Pairing of 10 active electrons in levels of a periodic 4×4 tight-binding lattice: quasi-spin bounds

The model keeps three levels at ε = 0, 2, 4 (in model units), with room for Ω = 1, 4, 6 time-reversed pairs. All 10 electrons are paired (seniority 0). With p_j pairs in level j, and S₊ = Σ S_j₊ creating a pair in any state,
H = 4 p₂ + 8 p₃ − G S₊S₋, G = 0.2.
Bound the lowest energy E in this sector.

Bounds are rounded outwards (lower ones down, upper ones up), and the terms that go into them to the safe side. Gaps come from the printed numbers, unless stated otherwise.

The levels are quasi-spins 1/2, 2, 3, with S_j₊S_j₋ = p_j(Ω_j − p_j + 1). The Fermi sea p = (1, 4, 0) gives E ≤ 16 − 0.2·(1·1 + 4·1) = 15. The total quasi-spin is ≤ 11/2, so its Casimir gives S₊S₋ ≤ 5·7 = 35 and E ≥ 16 − 0.2·35 = 9. The state φ that attains 35 fills each level to 5/11, and has energy (5/11)·64 − 7 ≤ 22.091.

Barta. No off-diagonal element of H is positive, so E is at least the least local energy Hψ/ψ of any ψ > 0. With the amplitude Π x_j^p_j on each placement of the 5 pairs, Hψ/ψ = Σ 2ε_j p_j − G[5 + (Σ p_j/x_j)(Σ (Ω_j − p_j) x_j)]. For x = 1, 0.83, 0.18, the five lowest of the 10 fillings p and the highest are
(1, 4, 0): 16 − 0.2·(5 + 5.8193·1.08) ≥ 13.743
(1, 0, 4): 32 − 0.2·(5 + 23.2223·3.68) ≥ 13.908
(0, 0, 5): 40 − 0.2·(5 + (250/9)·4.5) ≥ 14.000
(1, 3, 1): 20 − 0.2·(5 + 10.1701·1.73) ≥ 15.481
(1, 1, 3): 28 − 0.2·(5 + 18.8715·3.03) ≥ 15.563
(0, 3, 2): 28 − 0.2·(5 + 14.7256·2.55) ≥ 19.489
So E ≥ 13.743.

Pair vibrations (RPA). Close the lowest two levels, with five pairs and energy 16. Let b = S_j₋/√Ω_j above and S_j₊/√Ω_j below. Then b†b is at most the number of excitations and [b, b†] ≤ 1, so Bogoliubov's sum of squares for true bosons, if stable, still bounds H from below. Give the bosons the coupling 0.19, and bound the other 0.01 of G by the Casimir. The modes solve
1/z + 4/(z − 4) + 6/(8 − z) = 1/0.19.
At z = 5.4833 the left side is at most 0.18238 + 2.69669 + 2.38408 < 1/0.19, so this chemical potential is stable, and the roots below that are ≤ 0.1805 and 5.4833. Their shifts from the closed levels give the zero-point energy, so E ≥ 16 − (0.1805 − 0) − (5.4833 − 4) − 0.01·35 ≥ 13.986.

Two-level pieces. Write H as a sum of two pieces, each with one step of the spectrum and a share of G, so that E is at least the sum of their minima. With q pairs above level k, a piece is tridiagonal in q, for two quasi-spins that Perron–Frobenius makes maximal.
k | piece | quasi-spins | q | lowest ≥
1 | 4 q − 0.0002 S₊S₋ | 1/2, 5 | 4 to 5 | 15.9941
2 | 4 q − 0.1998 S₊S₋ | 5/2, 3 | 0 to 5 | −1.5549
Piece 1 has diagonal (15.9942, 19.994) and off-diagonal −0.0002·(√30). Shifted by −15.9941, its pivots are 0.000100, 4.0 > 0.
Piece 2 has diagonal (−0.999, 1.2028, 4.2038, 8.004, 12.6034, 18.002) and off-diagonal −0.1998·(√30, √80, √108, √96, √50). Shifted by 1.5549, its pivots are 0.556, 0.603, 0.466, 0.299, 1.36, 18 > 0.
Summing both, E ≥ 14.439.

Cauchy–Schwarz. Here the hole ordering S₊S₋ = S₋S₊ − 1 does better. With weights w = 0.02924, 0.28181, 0.68895 of sum 1, S₋S₊ ≤ Σ S_j₋S_j₊/w_j, so H ≥ Σ f_j(p_j) + 0.2 with convex f_j:
f₁ = −(0.2/0.02924)(p + 1)(1 − p), increments 6.840
f₂ = 4 p − (0.2/0.28181)(p + 1)(4 − p), increments 2.581, 4.000, 5.419, 6.839
f₃ = 8 p − (0.2/0.68895)(p + 1)(6 − p), increments 6.839, 7.419, 8.000, 8.581, 9.161, 9.742
The 5 smallest increments end at 6.839 (next: 6.840) and give p = (0, 4, 1), so E ≥ −6.84 + 16 + 5.097 + 0.2 ≥ 14.457.

The projected BCS state (S₁₊ + 0.46 S₂₊ + 0.041 S₃₊)⁵|0⟩/5! has a squared norm of about 0.00242, the t⁵ coefficient of (1 + t) (1 + 0.2116 t)⁴ (1 + 0.001681 t)⁶. It has ⟨p⟩ ≈ 0.991, 3.83, 0.177 and, from unrounded values, Σ 2ε_j⟨p_j⟩ ≤ 16.74472 and ⟨S₊S₋⟩ ≥ 11.00128, so E ≤ 16.74472 − 0.2·11.00128 ≤ 14.5445. Barta's least and greatest local energies Hψ/ψ for a converged ψ > 0 (10 components, 10 ms) give 14.5308 ≤ E ≤ 14.5309, with ⟨p⟩ ≈ 0.990, 3.82, 0.190. That upper bound is a gain of 0.4691 on the sea, of which this projected state misses 2.9%.

The column G = 0.2 gives the gap from each lower bound above to 14.5309, as a share of that gain. The other two use their own gains, and retuned, unrounded bounds.
method | G = 0.05 | G = 0.2 | G = 0.8 | time
Casimir | 7858% | 1179% | 82% | <1 ms
Barta | 317% | 168% | 7.5% | 20 ms
bosons | 3.1% | 116% | 44% | 30 ms
two-level pieces | 13% | 20% | 6.0% | 10 ms
Cauchy–Schwarz | 0.20% | 16% | 38% | 50 ms